Moment hierarchy for the mixed-spin (1, 1/2) Heisenberg model on the bond-decorated CdSO₄ net, J = (1, 1)

Spins 1 (A sites) and 1/2 (B and C sites) sit on the infinite CdSO₄ net with an extra site on every bond. Its 3D cell has six sites (A1, A2, B1, B2, C1, C2), and B1(−1,0,0) is B1 shifted by (−1,0,0) cells. Each cell's eight bonds form two symmetry classes:
class 1, J₁ = 1: A1–B1, A1–B1(−1,0,0), A2–B2, A2–B2(0,1,0) (making chains)
class 2, J₂ = 1: A1–C1, A1–C2, A2–C1, A2–C2(0,0,−1) (making chains)
H = Σ J Sᵢ·Sⱼ counts each bond once, with ħ = 1. Bound the ground-state energy per site, e.

Bounds and proved ranges are rounded outwards (lower ends down, upper ends up). Gaps and percentages come from the printed numbers.

Let c₁, c₂ be the means of ⟨S·S⟩ over each class. Then e = (2/3)c₁ + (2/3)c₂. Squares give a first bound. Their four-spin terms cancel by S×S = iS, and an unbonded pair is given its extreme S·S.
Let S be A1's spin, and L₁ the sum over B1, B1(−1,0,0) and L₂ the sum over C1, C2. For U = −3S − L₁ − L₂ + iS×(L₁ + L₂) and V = 3 + S·(L₁ + L₂),
  0 ≤ U†·U + V² = 27 + 15S·L₁ + 15S·L₂ + 3L₁² + 6L₁·L₂ + 3L₂².
On average S·L₁ = 2c₁, S·L₂ = 2c₂, L₁² ≤ 2, L₁·L₂ ≤ 1 and L₂² ≤ 2, so 30c₁ + 30c₂ ≥ −45.
Multiplying by 1/45 gives e ≥ −1.0000.

Any state bounds e from above. These repeat a unit along the given cell vectors, perhaps with commuting or disjoint gates on top, so that interval arithmetic can evaluate them on the infinite lattice.
optimized unit | repeated by | e ≤
six unentangled spins | (1,0,0) (0,1,0) (0,0,1) | −0.6666
six spins with 8 commuting gates exp(−iθSᶻSᶻ), one a bond, in local axes | (1,0,0) (0,1,0) (0,0,1) | −0.8526
one 12-site cluster | (1,0,0) (0,2,0) (0,1,−1) | −0.8194
one 12-site cluster joined by one 4-site and two 3-site gates | (1,1,0) (1,0,−1) (1,−1,0) | −0.8866

The matrix ⟨P†Q⟩ over any list of operators is positive semidefinite in every state. A ground state averaged over symmetries keeps its energy, so entries can be equated under translations and 16 point operations, and many vanish or coincide by spin symmetries and time reversal. Optimizing over the remaining entries, or moments, is a semidefinite program, whose dual certificate is verified in interval arithmetic. Lists are centred on A1, B1 and C1, with 1 included, and reach is the sum of an operator's sites' distances from the centre, in bonds. For example, with A1, B1, C1 as sites 0 to 2, the matrix's real part, summed over components, includes
P \ Q | S₀ | S₁ | S₂ | iS₀×S₁ | iS₀×S₂
S₀ | 2 | c₁ | c₂ | −c₁ | −c₂
S₁ | c₁ | 3/4 | ⟨S₁·S₂⟩ | c₁ | 0
S₂ | c₂ | ⟨S₁·S₂⟩ | 3/4 | 0 | c₂
iS₀×S₁ | −c₁ | c₁ | 0 | 1 − (1/2)c₁ | 2⟨S₁·S₂⟩ − Re⟨(S₀·S₁)(S₀·S₂)⟩
iS₀×S₂ | −c₂ | 0 | c₂ | 2⟨S₁·S₂⟩ − Re⟨(S₀·S₁)(S₀·S₂)⟩ | 1 − (1/2)c₂

rung | operators added (how many at each centre) | moments | e ≥ | relative gap to −0.8866 | uncertified c₁, c₂ | seconds
1 | Sᵢ to reach 1 (5+3+3) | 7 | −1.6330 | 84% | −1.22, −1.22 | <0.1
2 | Sᵢ to reach 5 (69+51+51) | 189 | −1.6330 | 84% | −1.22, −1.22 | <0.1
3 | Sᵢ·Sⱼ on bonds to reach 9 (68+50+50) | 402 | −1.1241 | 27% | −0.84, −0.84 | 0.2
4 | Sᵢ×Sⱼ on bonds to reach 7 (32+32+32) | 614 | −0.9432 | 6.4% | −0.71, −0.71 | 0.7
5 | rank-2 SᵢSⱼ on bonds to reach 7 (32+32+32) | 614 | −0.9432 | 6.4% | −0.71, −0.71 | 0.8
6 | products of spins two steps apart to reach 2 (30+21+21) | 951 | −0.9356 | 5.5% | −0.70, −0.70 | 2
7 | three-spin products to reach 3 (40+28+28) | 1368 | −0.9238 | 4.2% | −0.69, −0.69 | 3
8 | Sᵢ to reach 6 (99+103+101); Sᵢ×Sⱼ on bonds to reach 9 (68+50+50); rank-2 SᵢSⱼ on bonds to reach 9 (68+50+50); products of spins two steps apart to reach 6 (138+111+111); three-spin products to reach 6 (88+76+76) | 4275 | −0.9179 | 3.5% | −0.69, −0.69 | 52
Rank 2 is the symmetric traceless part of the tensor product, and pairs two steps apart get all three products. Three-spin products live on connected triples, as Sᵢ(Sⱼ·Sₖ) and Sᵢ·(Sⱼ×Sₖ). The levels of a two-arm star require 2c₁ ≥ −1.5, but rungs 1, 2 and 3 have −2.44, −2.44 and −1.68. Rung 4 has −1.42. Here and below, a list inherits the bound of any list that it contains, where that is higher than its own solve gave.

Starting from rung 7's −0.9238, each group of operators is either dropped or extended by one shell, and the extensions' gains were used to choose rung 8:
operators | e ≥ if dropped | next reach (how many) | moments | e ≥ if extended
Sᵢ | −0.9424 | 6 (99+103+101) | 1723 | −0.9234
Sᵢ·Sⱼ on bonds | −0.9246 | 11 (104+104+104) | 1613 | −0.9237
Sᵢ×Sⱼ on bonds | −0.9458 | 9 (68+50+50) | 1703 | −0.9228
rank-2 SᵢSⱼ on bonds | −0.9238 | 9 (68+50+50) | 1703 | −0.9238
products of spins two steps apart | −0.9259 | 4 (66+57+57) | 1741 | −0.9220
three-spin products | −0.9356 | 5 (40+52+52) | 1598 | −0.9232
Dropping Sᵢ×Sⱼ on bonds costs most, 0.022 or 59% of that rung's gap. Of the extensions that were run, that of products of spins two steps apart gains most, 0.0018 or 4.8% of that rung's gap. Adding Sᵢ·Sⱼ on bonds gained 0.5089 at first, but only 0.0008 of that is lost by dropping them now.

Rung 8 raises the −1.0000 worked out above to −0.9179, with a separate certificate that isn't printed. So −0.9179 ≤ e ≤ −0.8866, which is 0.2200 to 0.2513 below the unentangled state's −0.6666. Quantum Monte Carlo on 1536 sites at temperature 1/20 gives an uncertified −0.8936 ± 0.0002, 78% of the way from the lower bound to the upper. Minimizing and maximizing a mean under rung 7 and e ≤ −0.8866 bounds it too.
symmetry-averaged mean | rung 8, uncertified | best trial state | proved range
c₁ | −0.688 | −0.666 | −0.730 to −0.600
c₂ | −0.688 | −0.664 | −0.730 to −0.600
S·S on A1–A2 (2 steps) | 0.708 | not run | 0.187 to 0.943
S·S on A1–A1(1,0,0) (2 steps) | 0.708 | not run | 0.187 to 0.943
S·S on A1–B2 (3 steps) | −0.325 | not run | −0.539 to 0.000
S·S on A1–C1(1,0,0) (3 steps) | −0.325 | not run | −0.539 to 0.000
S·S on A1–A2(1,0,0) (4 steps) | 0.597 | not run | not run

At other values of J₂, rung 7 and a state with commuting gates, its repeating unit and angles chosen afresh for each row, give these bounds, beside the rung's uncertified means:
J₂ | e ≥ | e ≤ | relative gap | c₁ | c₂ | S·S on A1–A2
0.25 | −0.5885 | −0.5468 | 7.6% | −0.72 | −0.64 | 0.66
0.5 | −0.6971 | −0.6443 | 8.2% | −0.71 | −0.66 | 0.69
0.75 | −0.8093 | −0.7470 | 8.3% | −0.70 | −0.68 | 0.72
1.25 | −1.0400 | −0.9600 | 8.3% | −0.68 | −0.70 | 0.76
1.5 | −1.1574 | −1.0686 | 8.3% | −0.68 | −0.71 | 0.77
2 | −1.3941 | −1.2887 | 8.2% | −0.66 | −0.71 | 0.79